Building Bazley's bound for ¹A₁, ³B₂ and ³A₁ in two electrons on charges 3/2, 3/2, 3/2 and 1 (square, R = 1.5 bohr)

Two electrons move in the continuum around fixed point charges: X(1), X(2), X(3) and X(4) go round a square of side R, where R = 1.5. In atomic units Ĥ = h₁ + h₂ + 1/r₁₂, with h = −∇²/2 − (3/2)/r_X(1) − (3/2)/r_X(2) − (3/2)/r_X(3) − 1/r_X(4). Energies omit the Coulomb energy among the centres, 2·(3/2)/1.5 + 2·(9/4)/1.5 + (3/2)/2.121 + (9/4)/2.121 ≈ 6.768. The point group is C2v, with X(1) at (0, 1.06, −0.10), X(2) at (0, 0, 0.96), X(3) at (0, −1.06, −0.10) and X(4) at (0, 0, −1.16). In each of the sectors ¹A₁ (totally symmetric), ³B₂ (transforming like y) and ³A₁, the levels are E₀ ≤ E₁ ≤ …, with each multiplet counted once. Which configurations carry the lower bound on E₀?

Bounds are rounded outwards (lower ones down, upper ones up). Gaps and percentages come from the printed numbers.

The states of h below −0.7 are counted by the eigenvalues above 1 of its Birman–Schwinger kernel. Expanding that in 1540 Sturmians, with a bound on the rest, shows that eigenvalue number 30 is at most 0.971, so there are only 29: 12×a₁ + 7×b₂ + 7×b₁ + 3×a₂. Gaussian orbitals |i⟩ approximate those, and 5×a₁ + 3×b₂ + a₂ + b₁ more, marked °, allow for correlation. Bounds on their residuals prove h ≥ Σ eᵢ|i⟩⟨i| − 0.7(1 − P), where P projects on all 39. These are the main ones used below, with their radius about the centre of charge, their mean inverse distance from each kind of centre (which shows where they sit) and their e:

orbital | √⟨r²⟩ | ⟨1/r_X(1)⟩ | ⟨1/r_X(2)⟩ | ⟨1/r_X(4)⟩ | e
1a₁ | 1.13 | 0.94 | 1.10 | 0.74 | −4.024
1b₂ | 1.40 | 1.15 | 0.66 | 0.64 | −3.156
2a₁ | 1.42 | 0.70 | 1.21 | 0.90 | −2.962
1b₁ | 1.72 | 0.61 | 0.64 | 0.57 | −2.215
3a₁ | 1.7 | 0.82 | 0.67 | 0.94 | −2.124
4a₁ | 2.4 | 0.52 | 0.56 | 0.50 | −1.810
2b₂ | 2.2 | 0.56 | 0.58 | 0.52 | −1.658
3b₂ | 3.0 | 0.49 | 0.38 | 0.39 | −1.418
6a₁ | 3.1 | 0.38 | 0.49 | 0.45 | −1.372
9a₁ | 4.2 | 0.32 | 0.33 | 0.32 | −1.011
7b₂ | 5.2 | 0.28 | 0.24 | 0.24 | −0.822
12a₁ | 5.3 | 0.24 | 0.28 | 0.27 | −0.804
13a₁° | 2.9 | 0.70 | 0.63 | 0.59 | −0.562
10b₂° | 3.1 | 0.85 | 0.52 | 0.50 | −0.268
17a₁° | 3.1 | 0.53 | 1.05 | 0.61 | −0.250

Without repulsion a configuration has its bare energy, the sum of its e. A state with an electron outside P is only known to lie above −4.024 − 0.7 = −4.724, a ceiling on every bound from these orbitals. Bazley's projection restores part of the repulsion: by Cauchy–Schwarz, 1/r₁₂ is at least the operator that is (Q r₁₂ Q)⁻¹ on a set Q of configurations and 0 elsewhere, so that replacement lowers every level. A bound is set either by an eigenvalue of the matrix inside Q or by something left outside. Q starts from the lowest configuration. Each later step adds the lowest one outside if that holds the bound down, and otherwise the one that gains most at that step. The first few give a certificate: with their bare energies D on a diagonal and a rounded matrix M ≥ Q r₁₂ Q, completing squares in D + M⁻¹ − x leaves as many negative ones as there are eigenvalues below x. That is done with the exact M⁻¹ and shown rounded, without terms under 0.0005, and rounding M and x can leave it a little below the table's row for the same configurations. The conclusions use each table's last row, and not these short certificates.

¹A₁ has 17·18/2 (a₁⊗a₁) + 10·11/2 (b₂⊗b₂) + 8·9/2 (b₁⊗b₁) + 4·5/2 (a₂⊗a₂) = 254 configurations. From above, 256 correlated Gaussians give −7.2337, which leaves 0.8143 to recover from bare (1a₁)².

added to Q | its bare energy | bound set by | E₀ ≥ | recovered
(1a₁)² | −4.024 − 4.024 = −8.048 | Q's matrix | −7.357 | 84.9%
1a₁ 4a₁ | −4.024 − 1.810 = −5.834 | Q's matrix | −7.336 | 87.4%
(1b₂)² | −3.156 − 3.156 = −6.312 | Q's matrix | −7.320 | 89.4%
(2a₁)² | −2.962 − 2.962 = −5.924 | Q's matrix | −7.307 | 91.0%
1a₁ 9a₁ | −4.024 − 1.011 = −5.035 | Q's matrix | −7.304 | 91.4%
1a₁ 13a₁° | −4.024 − 0.562 = −4.586 | Q's matrix | −7.299 | 92.0%
(1b₁)² | −2.215 − 2.215 = −4.430 | Q's matrix | −7.296 | 92.3%
all 254 |  | Q's matrix | −7.265 | 96.2%

For the first three, with x = −7.321:

rows of M | rows of M⁻¹, to four decimals | diagonal of D + M⁻¹ − x
1.447  −0.358  −0.316 | 0.7434  0.1031  0.1227 | 0.0164
−0.358  2.373  0.175 | 0.1031  0.4388  −0.0250 | 1.9258
−0.316  0.175  1.768 | 0.1227  −0.0250  0.5900 | 1.5990

The quadratic form is about 1.926(v₂ + 0.054v₁ − 0.013v₃)² + 1.599(v₃ + 0.078v₁)² + 0.0012v₁². Outside Q nothing is below 1a₁ 2a₁ at −6.986, so E₀ ≥ −7.321, against the table's −7.320.

³B₂ has 17·10 (a₁⊗b₂) + 8·4 (b₁⊗a₂) = 202 configurations. From above, 256 correlated Gaussians give −6.6190, which leaves 0.5610 to recover from bare 1a₁ 1b₂.

added to Q | its bare energy | bound set by | E₀ ≥ | recovered
1a₁ 1b₂ | −4.024 − 3.156 = −7.180 | Q's matrix | −6.674 | 90.2%
1b₂ 4a₁ | −3.156 − 1.810 = −4.966 | Q's matrix | −6.663 | 92.2%
1b₂ 3a₁ | −3.156 − 2.124 = −5.280 | Q's matrix | −6.657 | 93.2%
1a₁ 3b₂ | −4.024 − 1.418 = −5.442 | Q's matrix | −6.654 | 93.8%
1a₁ 10b₂° | −4.024 − 0.268 = −4.292 | Q's matrix | −6.651 | 94.3%
1a₁ 7b₂ | −4.024 − 0.822 = −4.846 | Q's matrix | −6.649 | 94.7%
1b₂ 13a₁° | −3.156 − 0.562 = −3.718 | Q's matrix | −6.647 | 95.0%
all 202 |  | Q's matrix | −6.630 | 98.0%

For the first three, with x = −6.658:

rows of M | rows of M⁻¹, to four decimals | diagonal of D + M⁻¹ − x
1.974  −0.351  −0.270 | 0.5269  0.0686  0.0593 | 0.0049
−0.351  2.617  0.090 | 0.0686  0.3916  −0.0073 | 2.0836
−0.270  0.090  2.293 | 0.0593  −0.0073  0.4434 | 1.8214

The quadratic form is about 2.084(v₂ + 0.033v₁ − 0.003v₃)² + 1.821(v₃ + 0.033v₁)² + 0.0007v₁². Outside Q nothing is below 1b₂ 2a₁ at −6.118, so E₀ ≥ −6.658, against the table's −6.657.

³A₁ has 17·16/2 (a₁⊗a₁) + 10·9/2 (b₂⊗b₂) + 8·7/2 (b₁⊗b₁) + 4·3/2 (a₂⊗a₂) = 215 configurations. From above, 256 correlated Gaussians give −6.4125, which leaves 0.5735 to recover from bare 1a₁ 2a₁.

added to Q | its bare energy | bound set by | E₀ ≥ | recovered
1a₁ 2a₁ | −4.024 − 2.962 = −6.986 | Q's matrix | −6.468 | 90.3%
2a₁ 4a₁ | −2.962 − 1.810 = −4.772 | Q's matrix | −6.457 | 92.2%
1a₁ 6a₁ | −4.024 − 1.372 = −5.396 | Q's matrix | −6.453 | 92.9%
1b₂ 2b₂ | −3.156 − 1.658 = −4.814 | Q's matrix | −6.450 | 93.5%
2a₁ 3a₁ | −2.962 − 2.124 = −5.086 | Q's matrix | −6.447 | 94.0%
1a₁ 17a₁° | −4.024 − 0.250 = −4.274 | Q's matrix | −6.445 | 94.3%
1a₁ 12a₁ | −4.024 − 0.804 = −4.828 | Q's matrix | −6.443 | 94.7%
all 215 |  | Q's matrix | −6.423 | 98.2%

For the first three, with x = −6.453:

rows of M | rows of M⁻¹, to four decimals | diagonal of D + M⁻¹ − x
1.931  −0.373  −0.272 | 0.5375  0.0712  0.0416 | 0.0045
−0.373  2.660  0.269 | 0.0712  0.3887  −0.0279 | 2.0697
−0.272  0.269  3.055 | 0.0416  −0.0279  0.3335 | 1.3905

The quadratic form is about 2.070(v₂ + 0.034v₁ − 0.013v₃)² + 1.390(v₃ + 0.031v₁)² + 0.0007v₁². Outside Q nothing is below 1a₁ 3a₁ at −6.148, so E₀ ≥ −6.453.

Taking out of the full Q every configuration with an orbital of one symmetry lowers the bounds by:

orbitals | ¹A₁ | ³B₂ | ³A₁
a₁ | 0.783 (to bare (1a₁)²) | 0.550 (to bare 1a₁ 1b₂) | 0.563 (to bare 1a₁ 2a₁)
b₂ | 0.026 | 0.550 (to bare 1a₁ 1b₂) | 0.007
b₁ | 0.006 | 0.002 | 0.002
a₂ | 0.001 | 0.002 | under 0.001

The full bounds took 47 s. In the vector that attains each (uncertified), the slack comes from the projected repulsion and from replacing h by e. Those two parts reach from the unrounded bound up to that vector's own true energy, and so need not add up to the gap to the Gaussians' upper bound. That gap is also given relative to the ionization energy (the ion's ground energy, from a separate trial function, less this level's upper bound: −4.021 + 7.233 = 3.212 for ¹A₁, −4.021 + 6.619 = 2.598 for ³B₂, −4.021 + 6.412 = 2.391 for ³A₁).

sector | leading weights | true − projected repulsion | ⟨h₁ + h₂⟩ − bare | gap
¹A₁ | (1a₁)² 0.974, (1b₂)² 0.0097, 1a₁ 4a₁ 0.0058 | 0.7629 − 0.7326 = 0.0303 | 0.0059 | 0.0313 (0.97%)
³B₂ | 1a₁ 1b₂ 0.993, 1b₂ 4a₁ 0.0016, 1b₂ 3a₁ 0.0015 | 0.5408 − 0.5358 = 0.0050 | 0.0065 | 0.0110 (0.42%)
³A₁ | 1a₁ 2a₁ 0.992, 2a₁ 4a₁ 0.0020, 1a₁ 6a₁ 0.0018 | 0.5534 − 0.5475 = 0.0059 | 0.0051 | 0.0105 (0.44%)